BC₄²⁸⁺ as a trigonal bipyramid: a lower bound from the local energy, built term by term

An electron moves around these fixed nuclei, with positions (x, y, z) in bohr:
  1: charge 5 at (0.315, 0, 0)
  2: charge 6 at (−0.118, 0.25, 0)
  3: charge 6 at (−0.118, −0.25, 0)
  4: charge 6 at (0.026, 0, 0.41)
  5: charge 6 at (0.026, 0, −0.41)
E is the ground-state energy. In atomic units, without the constant repulsion between the nuclei, H = −∇²/2 + V, where V is the sum over the nuclei of −(charge)/(distance from the nucleus). Write Δ for ∇².
A variational calculation with many Gaussians gives E ≈ −72.11 (computed). The task is to prove a lower bound without a basis set.

Terms that are alike share a coefficient, and are written as sums:
  Σ is over all the nuclei
  Σ_A is over nucleus 1
  Σ_B is over nuclei 2 and 3
  Σ_C is over nuclei 4 and 5
  Σ_K is over the pairs (1, 2) and (1, 3), 0.50 apart
  Σ_L is over the pairs (1, 4) and (1, 5), 0.50 apart
  Σ_M is over the pair (2, 3), 0.50 apart
  Σ_N is over the pairs (2, 4), (2, 5), (3, 4) and (3, 5), 0.50 apart
  Σ_T is over the triple (1, 2, 3)
Inside a sum, a, b and d are the electron's distances from the first, second and third nucleus. So |∇a| = 1 and Δa = 2/a, and c = ∇a·∇b is the cosine of the angle between the directions to the two nuclei. Also r² = x² + y² + z².

The local energy of φ = exp(−S) is
  W = Hφ/φ = V + ΔS/2 − |∇S|²/2.
For any state ψ, integration by parts gives ⟨ψ|H − W|ψ⟩ = ∫|∇ψ − ψ∇φ/φ|²/2 ≥ 0, so E ≥ inf W (Barta's inequality). Here S must be finite inside the region. It may have cusps, but no kink across a surface, which would add a delta function to W. W is concave in the coefficients of S, so optimizing them is a convex problem with one constraint for each configuration, and only a few constraints are active. Adding a multiple of f to S changes W at the rate Δf/2 − ∇S·∇f. It can raise the best bound by at most its coefficient times the sum of these rates, weighted by the active constraints' Lagrange multipliers. Limits are for ε → 0⁺. Where W diverges, the constraint is that its leading coefficient is not negative, and the rates are those of that coefficient. The rates use the printed coefficients. Multipliers and optimized values are only computed. The multipliers add up to 1, apart from those where W diverges, and negligible ones are left out. “Proved” means that W ≥ the bound was verified for all configurations by interval arithmetic on boxes, with 1/r as a coordinate far away, and with each pole bounded through its coefficient. Proved bounds are rounded down, and the gaps and their percentages come from the bounds and E as printed.

Start with S = α Σ_A(a) + β Σ_B(a) + γ Σ_C(a), a product of orbitals on all the nuclei. W's poles at the nuclei must not be negative, so α ≥ 5, β ≥ 6 and γ ≥ 6. But far away all the ∇a are parallel, so |∇S|² tends to at least 841, and the best bound is only −841/2. S needs each cusp only near its own nucleus.

Each new term comes from a scan of simple ones, with additive constants sized from the variational calculation. Every candidate in turn is added, with all the coefficients roughly optimized, and one is picked by how close its bound comes to the computed E, with a penalty for a long formula. The other candidates shown are sampled afterwards, favouring those that gain, but leaving out any that beat it or nearly tie. Pairs of the candidates shown are tried too, though some may be skipped. A pair is kept only if it looks clearly better than those tried that include the term picked and have no tiny coefficient. The search also tries dropping a term that it added earlier, or changing any additive constant in it. These tries are reported only when they are adopted.

Round 1. About 340 candidates are tried for a term δf, including these:
  f = x²/(0.2 + r²), Δf = 2/(0.2 + r²) − 14x²/(0.2 + r²)² + 8r²x²/(0.2 + r²)³.
  f = ln(Σ(exp(−5a))), for which, with m for the sum, ∇m = Σ((−5 exp(−5a))∇a), Δm = Σ((25 − 10/a) exp(−5a)) and Δf = Δm/m − |∇m|²/m².
  f = Σ_N((a − b)⁴), Δf = Σ_N(8(a − b)³/a − 8(a − b)³/b + 24(1 − c)(a − b)²).
  f = Σ_T(ln(a² + b² + d²)).
  f = x²/√(0.05 + r²), Δf = −7x²/((0.05 + r²)√(0.05 + r²)) + 3r²x²/((0.05 + r²)²√(0.05 + r²)) + 2/√(0.05 + r²).
  f = Σ_N(b/(0.5 + a)), Δf = Σ_N(2/(b(0.5 + a)) − 2b/(a(0.5 + a)²) − 2c/(0.5 + a)² + 2b/(0.5 + a)³).
  f = Σ_N(1/(a + b)), Δf = Σ_N(−2/(a(a + b)²) − 2/(b(a + b)²) + 4(1 + c)/(a + b)³).
With all the coefficients optimized again:
  f | best δ | bound
  x²/(0.2 + r²) | no gain (meaning under about 1% of what is left to gain)
  ln(Σ(exp(−5a))) | −1.5 | −75.3
  Σ_N((a − b)⁴) | −6.0 | −116.3
  Σ_T(ln(a² + b² + d²)) | no gain
  x²/√(0.05 + r²) | no gain
  Σ_N(b/(0.5 + a)) | −4.0 | −134.9
  Σ_N(1/(a + b)) | −1.9 | −164.4
Keep ln(Σ(exp(−5a))), so that S = α Σ_A(a) + β Σ_B(a) + γ Σ_C(a) + δ ln(Σ(exp(−5a))).
With δ = −1.5, γ = 0.1, β = 0.8 and α = 0.5, E ≥ −75.5 is proved, which leaves a gap of 3.4 to the computed E.
At the optimum, the active constraints are:
  (1) (0.02, 0, 0.06), 0.29 from nuclei 2 and 3: multiplier 0.58
  (2) (−0.11, 0.37, 0), 0.12 from nucleus 2: multiplier 0.37
  (3) (0.035, 0, 0.452), 0.043 from nucleus 4: multiplier 0.05

Round 2. About 320 candidates are tried for a term ηf, including these:
  f = Σ_K(ab/(0.2 + a + b)), Δf = Σ_K(2a/(b(0.2 + a + b)) + 2b/(a(0.2 + a + b)) + 2c/(0.2 + a + b) − 2a(2 + c)/(0.2 + a + b)² − 2b(2 + c)/(0.2 + a + b)² + 4ab(1 + c)/(0.2 + a + b)³).
  f = ln(Σ(1/(0.5 + a))), for which, with m for the sum, ∇m = Σ((−1/(0.5 + a)²)∇a), Δm = Σ(2/(0.5 + a)³ − 2/(a(0.5 + a)²)) and Δf = Δm/m − |∇m|²/m².
  f = Σ_T(abd/(a + b + d)²).
One more from the sample is left out, because its weighted sum of rates is unreliable.
With all the coefficients optimized again:
  f | rates at (1), (2), (3) | weighted sum | best η | bound
  Σ_K(ab/(0.2 + a + b)) | 1.3, −3.9, −5.8 | −0.98 | −1.5 | −74.2
  ln(Σ(1/(0.5 + a))) | −2.2, 4.5, −3.9 | 0.19 | 2.0 | −75.1
  Σ_T(abd/(a + b + d)²) | −0.19, −0.35, −0.74 | −0.28 | −5.5 | −74.4
Keep Σ_K(ab/(0.2 + a + b)), so that S = α Σ_A(a) + β Σ_B(a) + γ Σ_C(a) + δ ln(Σ(exp(−5a))) + η Σ_K(ab/(0.2 + a + b)).
With η = −1.5, δ = −1.61, γ = −0.3, β = 1.34 and α = 1.08, E ≥ −74.3 is proved, which leaves a gap of 2.2.

Round 3. About 310 candidates are tried for a term ζf, including these:
  f = ln(Σ_A(exp(−8a)) + 0.7 Σ_B(exp(−8a)) + Σ_C(exp(−8a))).
  f = Σ_K(ln(0.2 + (a − b)²)), Δf = Σ_K(4(a − b)/(a(0.2 + (a − b)²)) − 4(a − b)/(b(0.2 + (a − b)²)) + 4(1 − c)/(0.2 + (a − b)²) + 8(a − b)²(c − 1)/(0.2 + (a − b)²)²).
  f = Σ_L(ln(0.2 + (a − b)²)), Δf = Σ_L(4(a − b)/(a(0.2 + (a − b)²)) − 4(a − b)/(b(0.2 + (a − b)²)) + 4(1 − c)/(0.2 + (a − b)²) + 8(a − b)²(c − 1)/(0.2 + (a − b)²)²).
  f = ln(Σ_A(exp(−8a)) + 10 Σ_B(exp(−8a)) + Σ_C(exp(−8a))).
  f = ln(Σ_A(exp(−5a)) + 0.03 Σ_B(exp(−5a)) + Σ_C(exp(−5a))).
  f = ln(1.5 Σ_A(exp(−8a)) + Σ_B(exp(−8a)) + Σ_C(exp(−8a))).
  f = Σ_M((a − b)²/(a + b)²), Δf = Σ_M(4(a − b)/(a(a + b)²) − 4(a − b)/(b(a + b)²) + 4(1 − c)/(a + b)² − 4(a − b)²/(a(a + b)³) − 4(a − b)²/(b(a + b)³) + 12(1 + c)(a − b)²/(a + b)⁴).
With all the coefficients optimized again:
  f | best ζ | bound
  ln(Σ_A(exp(−8a)) + 0.7 Σ_B(exp(−8a)) + Σ_C(exp(−8a))) | 0.24 | −73.85
  Σ_K(ln(0.2 + (a − b)²)) | 0.022 | −74.13
  Σ_L(ln(0.2 + (a − b)²)) | 0.077 | −73.99
  ln(Σ_A(exp(−8a)) + 10 Σ_B(exp(−8a)) + Σ_C(exp(−8a))) | no gain
  ln(Σ_A(exp(−5a)) + 0.03 Σ_B(exp(−5a)) + Σ_C(exp(−5a))) | 0.12 | −74.07
  ln(1.5 Σ_A(exp(−8a)) + Σ_B(exp(−8a)) + Σ_C(exp(−8a))) | 0.19 | −73.87
  Σ_M((a − b)²/(a + b)²) | 0.038 | −74.04
Keep ln(Σ_A(exp(−8a)) + 0.7 Σ_B(exp(−8a)) + Σ_C(exp(−8a))), so that S = α Σ_A(a) + β Σ_B(a) + γ Σ_C(a) + δ ln(Σ(exp(−5a))) + η Σ_K(ab/(0.2 + a + b)) + ζ ln(Σ_A(exp(−8a)) + 0.7 Σ_B(exp(−8a)) + Σ_C(exp(−8a))).
With ζ = 0.2, η = −1.6, δ = −2.07, γ = −0.42, β = 1.14 and α = 1, E ≥ −73.9 is proved, which leaves a gap of 1.8.
At the optimum, the active constraints are:
  (1) (−0.0594, 0.3575, 0.0036), 0.12 from nucleus 2: multiplier 0.51
  (2) (0.01, 0, 0.16), 0.25 from nucleus 4: multiplier 0.49
  (3) (0.315 + ε, 0, 0), on nucleus 1: εW → α − 3.77δ + 1.43η − 7.53ζ − 5 (to three digits), multiplier 0.51

Round 4. About 300 candidates are tried for a term κf, including these:
  f = Σ_C(ln(0.2 + a²)), Δf = Σ_C(6/(0.2 + a²) − 4a²/(0.2 + a²)²).
  f = ln(Σ_A(exp(−3a)) + Σ_B(exp(−3a)) + 0.03 Σ_C(exp(−3a))).
  f = Σ_B(ln(0.2 + a²)), Δf = Σ_B(6/(0.2 + a²) − 4a²/(0.2 + a²)²).
  f = ln(Σ_A(exp(−3a)) + Σ_B(exp(−3a)) + 5 Σ_C(exp(−3a))).
The rates are left out, because not all their weighted sums are reliable.
With all the coefficients optimized again:
  f | best κ | bound
  Σ_C(ln(0.2 + a²)) | −0.30 | −73.74
  ln(Σ_A(exp(−3a)) + Σ_B(exp(−3a)) + 0.03 Σ_C(exp(−3a))) | −0.33 | −73.74
  Σ_B(ln(0.2 + a²)) | 0.27 | −73.37
  ln(Σ_A(exp(−3a)) + Σ_B(exp(−3a)) + 5 Σ_C(exp(−3a))) | 0.85 | −73.33
Keep ln(Σ_A(exp(−3a)) + Σ_B(exp(−3a)) + 5 Σ_C(exp(−3a))), so that S = α Σ_A(a) + β Σ_B(a) + γ Σ_C(a) + δ ln(Σ(exp(−5a))) + η Σ_K(ab/(0.2 + a + b)) + ζ ln(Σ_A(exp(−8a)) + 0.7 Σ_B(exp(−8a)) + Σ_C(exp(−8a))) + κ ln(Σ_A(exp(−3a)) + Σ_B(exp(−3a)) + 5 Σ_C(exp(−3a))).
With κ = 0.9, ζ = 0.3, η = −1.1, δ = −2.48, γ = 1.2, β = 0.44 and α = 0.23, E ≥ −73.36 is proved, which leaves a gap of 1.3.
At the optimum, the active constraints are:
  (1) (0.01, 0, 0.13), 0.28 from nucleus 4: multiplier 0.38
  (2) (−0.214, 0.164, 0.041), 0.14 from nucleus 2: multiplier 0.26
  (3) (0.15, 0, 0.46), 0.13 from nucleus 4: multiplier 0.23
  (4) (−0.06, 0.32, 0.06), 0.11 from nucleus 2: multiplier 0.13
  (5) (0.315 + ε, 0, 0), on nucleus 1: εW → α − 3.77δ + 1.43η − 7.53ζ − 0.818κ − 5 (to three digits), multiplier 0.31

Round 5. About 290 candidates are tried for a term νf, including these:
  f = ln(Σ(1/(0.5 + a))).
  f = Σ_M(1/(0.05 + ab)), Δf = Σ_M(−2a/(b(0.05 + ab)²) − 2b/(a(0.05 + ab)²) − 2c/(0.05 + ab)² + 2a²/(0.05 + ab)³ + 2b²/(0.05 + ab)³ + 4abc/(0.05 + ab)³).
  f = Σ_N(1/(0.2 + ab)), Δf = Σ_N(−2a/(b(0.2 + ab)²) − 2b/(a(0.2 + ab)²) − 2c/(0.2 + ab)² + 2a²/(0.2 + ab)³ + 2b²/(0.2 + ab)³ + 4abc/(0.2 + ab)³).
  f = Σ_M((a − b)²/(a + b)²).
  f = Σ_L(ln(a² + b²)), Δf = Σ_L(12/(a² + b²) − 4a²/(a² + b²)² − 4b²/(a² + b²)² − 8abc/(a² + b²)²).
  f = Σ_C(a²/(0.5 + a)), Δf = Σ_C(6/(0.5 + a) − 6a/(0.5 + a)² + 2a²/(0.5 + a)³).
With all the coefficients optimized again:
  f | rates at (1), (2), (3), (4), (5) | weighted sum | best ν | bound
  ln(Σ(1/(0.5 + a))) | −2.0, 0.50, 3.7, 1.5, −0.67 | 0.21 | 1.5 | −73.11
  Σ_M(1/(0.05 + ab)) | −13, 49, 55, 190, 0 | 45 | 0.00063 | −73.30
  Σ_N(1/(0.2 + ab)) | −42, −0.34, 88, 39, 0 | 9.3 | 0.015 | −73.26
  Σ_M((a − b)²/(a + b)²) | 6.8, 6.4, 0.52, 0.83, 0 | 4.5 | 0.020 | −73.26
  Σ_L(ln(a² + b²)) | 32, −20, −17, −15, 0 | 1.1 | no gain
  Σ_C(a²/(0.5 + a)) | 4.0, −0.38, −3.6, −2.4, 0 | 0.28 | 1.5 | −72.97
Keep Σ_C(a²/(0.5 + a)), so that S = α Σ_A(a) + β Σ_B(a) + γ Σ_C(a) + δ ln(Σ(exp(−5a))) + η Σ_K(ab/(0.2 + a + b)) + ζ ln(Σ_A(exp(−8a)) + 0.7 Σ_B(exp(−8a)) + Σ_C(exp(−8a))) + κ ln(Σ_A(exp(−3a)) + Σ_B(exp(−3a)) + 5 Σ_C(exp(−3a))) + ν Σ_C(a²/(0.5 + a)).
With ν = 1.5, κ = 1.25, ζ = 0.3, η = −1.05, δ = −2.63, γ = 0.95, β = 0.06 and α = −0.126, E ≥ −73 is proved, which leaves a gap of 0.89.

In all, S = −0.126 Σ_A(a) + 0.06 Σ_B(a) + 0.95 Σ_C(a) − 2.63 ln(Σ(exp(−5a))) − 1.05 Σ_K(ab/(0.2 + a + b)) + 0.3 ln(Σ_A(exp(−8a)) + 0.7 Σ_B(exp(−8a)) + Σ_C(exp(−8a))) + 1.25 ln(Σ_A(exp(−3a)) + Σ_B(exp(−3a)) + 5 Σ_C(exp(−3a))) + 1.5 Σ_C(a²/(0.5 + a))
gives E ≥ −73. The gap is 1.2% of the binding energy, −E.